Barta's bound for the XXZ model on an 11-site fragment of the face-centred cubic lattice

For 11 spins 1/2, H = Σ (−SᵢˣSⱼˣ − SᵢʸSⱼʸ + SᵢᶻSⱼᶻ) over 15 bonds: 1–4, 1–5, 2–3, 2–4, 2–6, 2–7, 4–5, 4–7, 6–7, 6–8, 6–9, 7–9, 9–10, 9–11, 10–11. Bound the lowest energy E with total Sᶻ = 1/2, and the step from E to the lowest energy with Sᶻ = 3/2.

Bounds are rounded outwards (lower ones down, upper ones up) unless marked “about”. Errors and the step's range come from the printed bounds.

Every exchange element is −1/2, though the graph has odd loops, so E ≥ min Hψ/ψ for any ψ > 0 on the 462 configurations with 5 spins down. If a counts antiparallel bonds, ψ = 1 has Hψ/ψ = 3.75 − a. As a is at most 11 and averages 15×2×5×6/(11×10) = 90/11, −7.25 ≤ E ≤ −4.431.

Take ψ = tᵃ with t = 1.26. Exchanging an antiparallel bond's spins adds −½t^(the change in a) to the diagonal energy. The worst configuration at each a:
a | configurations | down spins of the worst | Hψ/ψ
11 | 30 | {1,3,6,7,10} | −1.75 − ½(4 + 2t⁻¹ + 5t⁻²) ≥ −6.119
10 | 71 | {1,2,6,7,10} | −1.25 − ½(2t + 6 + 2t⁻²) ≥ −6.140
9 | 124 | {1,3,6,7,9} | −0.75 − ½(3t² + t + 4 + t⁻¹) ≥ −6.159
8 | 89 | {1,2,6,7,9} | −0.25 − ½(t³ + 3t² + t + 2 + t⁻²) ≥ −5.577
7 | 70 | {1,6,7,8,9} | 0.25 − ½(t⁴ + 4t² + 2) ≥ −5.186
6 | 43 | {2,4,6,7,9} | 0.75 − ½(2t³ + 4t²) ≥ −4.426
5 | 26 | {2,4,6,7,8} | 1.25 − ½(2t⁴ + t³ + 2t²) ≥ −3.859
4 | 7 | {2,3,6,7,8} | 1.75 − ½(2t⁴ + 2t²) ≥ −2.359
3 | 2 | {1…5} | 2.25 − ½(2t⁴ + t²) ≥ −1.065
So E ≥ −6.159. Raising t worsens the row a = 9, and lowering it a = 11. Numerically, those values of a hold 25% and 31% of the true state's weight.

For comparison, H is half the sum of the stars of 1, 2 and 4 bonds around every site, with the minima −(1 + 2)/4, −(2 + 2)/4 and −(4 + 2)/4, so E ≥ ½(−2×0.75 − 4×1 − 5×1.5) = −6.5.

The eigenvector certifies −5.50971 ≤ E ≤ −5.50970. Barta's and Rayleigh's bounds, each optimized, with parameters counted after symmetry and errors relative to that upper end:
  tᵃ (1 parameter): −6.140 (11%) and −5.346 (3.0%)
  a factor per bond and site (11 parameters): −5.772 (4.8%) and −5.491 (0.34%)
  + pairs at distance 2 (17 parameters): −5.624 (2.1%) and −5.5034 (0.11%)
  + all pairs (20 parameters): −5.617 (1.9%) and −5.5045 (0.094%)
Rayleigh's best t is about 1.458, and at its unrounded value Barta's bound is about −7.3.

With 4 spins down, such functions give [−5.238, −5.1259]. So by them alone the step lies between −5.238 + 5.5045 = 0.2665 and −5.1259 + 5.617 = 0.4911. That sector's eigenvector certifies [−5.12842, −5.12841], and the two eigenvectors narrow the difference to [0.38128, 0.3813].